Moment hierarchy for the transverse-field Ising antiferromagnet on the triangular lattice, h = 1.2

Spins 1/2 with Pauli matrices X, Y, Z sit on the infinite triangular lattice. Its 2D cell has one site (A), and A(1,0) is A shifted by (1,0) cells. Each cell's three bonds are equivalent, with J = 1: A–A(1,0), A–A(0,1), A–A(1,−1).
H = Σ J ZᵢZⱼ − h Σ Xᵢ counts each bond once, with h = 1.2. Bound the ground-state energy per site, e.

Bounds and proved ranges are rounded outwards (lower ends down, upper ends up). Gaps and percentages come from the printed numbers.

Let z be the mean of ⟨ZZ⟩ over the bonds and x that of ⟨X⟩ over the sites. Then e = 3z − 1.2 x. Squares give a first bound. Products are symmetrized, so that anticommuting strings cancel, and a string outside H is bounded by ±1.
Call A site 0 and A(1,0), A(−1,0), A(0,1), A(0,−1), A(1,−1), A(−1,1) sites 1 to 6, with T₁ = Z₀Z₁+Z₀Z₂+Z₀Z₃+Z₀Z₄+Z₀Z₅+Z₀Z₆ and T₂ = X₀. For V = −1.75 − 0.35 T₁ + T₂,
  0 ≤ V² = 3.0625 + 1.225 T₁ − 3.5 T₂ + 0.1225 T₁² − 0.7 T₁T₂ + T₂².
On average T₁ = 6z, T₂ = x, T₁² ≤ 24 + 12z, T₁T₂ = 0 and T₂² = 1, so 8.82 z − 3.5 x ≥ −7.0025.
Multiplying by 0.3401 gives e ≥ −2.38156 + R, with the remainder R = 0.00032 z − 0.00965 x (rounded away from zero). Since z ≥ −1 and x ≤ 1, R ≥ −0.00997. So e ≥ −2.3916.

Any state bounds e from above. These repeat a unit along the given cell vectors, perhaps with commuting or disjoint gates on top, so that interval arithmetic can evaluate them on the infinite lattice.
optimized unit | repeated by | e ≤
three unentangled spins | (1,1) (1,−2) | −1.56 + 10⁻⁶
three spins with 9 commuting gates exp(−iθSᶻSᶻ), one a bond, in local axes | (1,1) (1,−2) | −1.6103
one 15-site cluster | (3,−3) (1,4) | −1.5978
one 12-site cluster joined by three 4-site gates | (3,0) (2,−4) | −1.6174

The matrix ⟨P†Q⟩ over any list of operators is positive semidefinite in every state. A ground state averaged over symmetries keeps its energy, so entries can be equated under translations and 12 point operations, and many vanish or coincide by spin symmetries and time reversal. Optimizing over the remaining entries, or moments, is a semidefinite program, whose dual certificate is verified in interval arithmetic. The list is centred on A, with 1 included, and reach is the sum of an operator's sites' distances from the centre, in bonds. For example, with A, A(1,0), A(−1,0), A(0,1) as sites 0 to 3, the matrix's real part includes
P \ Q | Z₀ | Z₁ | Z₂ | Z₃ | iY₀
Z₀ | 1 | z | z | z | x
Z₁ | z | 1 | ⟨Z₁Z₂⟩ | z | 0
Z₂ | z | ⟨Z₁Z₂⟩ | 1 | ⟨Z₂Z₃⟩ | 0
Z₃ | z | z | ⟨Z₂Z₃⟩ | 1 | 0
iY₀ | x | 0 | 0 | 0 | 1

rung | operators added (how many) | moments | e ≥ | relative gap to −1.6174 | uncertified z, x | seconds
1 | X, Y, Z to reach 1 (21); H's own bond strings to reach 1 (6) | 13 | −1.8526 | 15% | −0.39, 0.57 | <0.1
2 | X, Y, Z to reach 3 (111); H's own bond strings to reach 5 (72) | 119 | −1.7672 | 9.3% | −0.33, 0.64 | 0.2
3 | other Pauli strings on bonds to reach 2 (96) | 297 | −1.6731 | 3.4% | −0.29, 0.68 | 0.6
4 | products of spins two steps apart to reach 2 (189) | 752 | −1.6571 | 2.5% | −0.28, 0.69 | 2
5 | X, Y, Z to reach 6 (381); H's own bond strings to reach 6 (90); other Pauli strings on bonds to reach 4 (336) | 2152 | −1.6497 | 2.0% | −0.28, 0.68 | 23
Three-spin products live on connected triples.

Starting from rung 4's −1.6571, each group of operators is either dropped or extended by one shell, and the extensions' gains were used to choose rung 5:
operators | e ≥ if dropped | next reach (how many) | moments | e ≥ if extended
X, Y, Z | −1.6751 | 4 (183) | 943 | −1.6552
H's own bond strings | −1.7517 | 6 (90) | 815 | −1.6567
other Pauli strings on bonds | −1.6826 | 3 (240) | 1100 | −1.6531
products of spins two steps apart | −1.6731 | 3 (405) | 1330 | −1.6540
three-spin products | absent | 2 (405) | 1565 | −1.6498
Dropping H's own bond strings costs most, 0.0946 or 238% of that rung's gap. Of the extensions that were run, that of three-spin products gains most, 0.0073 or 18% of that rung's gap.

Rung 5 raises the −2.3916 worked out above to −1.6497, with a separate certificate that isn't printed. So −1.6497 ≤ e ≤ −1.6174, which is 0.0574 to 0.0897 below the unentangled state's −1.56. Diagonalizing 16 sites with periods (4,−4) (2,2) gives an uncertified −1.6280. Minimizing and maximizing a mean under rung 4 and e ≤ −1.6174 bounds it too.
symmetry-averaged mean | rung 5, uncertified | best trial state | proved range
z | −0.276 | −0.271 | −0.319 to −0.209
x | 0.684 | 0.671 | 0.551 to 0.826
ZZ on A–A(1,1) (2 steps) | 0.426 | not run | 0.167 to 0.615
ZZ on A–A(2,0) (2 steps) | −0.182 | not run | −0.301 to 0.076
ZZ on A–A(2,1) (3 steps) | −0.210 | not run | −0.317 to −0.042
ZZ on A–A(3,0) (3 steps) | 0.379 | not run | −0.085 to 0.638
ZZ on A–A(2,2) (4 steps) | 0.380 | not run | not run

At other values of h, rung 4 and a state with commuting gates, its repeating unit and angles chosen afresh for each row, give these bounds, beside the rung's uncertified means:
h | e ≥ | e ≤ | relative gap | z | x | ZZ on A–A(1,1)
0.45 | −1.2073 | −1.1816 | 2.2% | −0.33 | 0.51 | 0.59
0.7 | −1.3426 | −1.3078 | 2.7% | −0.31 | 0.57 | 0.55
0.95 | −1.4925 | −1.4507 | 2.9% | −0.30 | 0.63 | 0.50
1.45 | −1.8365 | −1.7864 | 2.8% | −0.25 | 0.75 | 0.35
1.7 | −2.0308 | −1.9797 | 2.6% | −0.22 | 0.81 | 0.26
2.2 | −2.4587 | −2.4228 | 1.5% | −0.16 | 0.89 | 0.12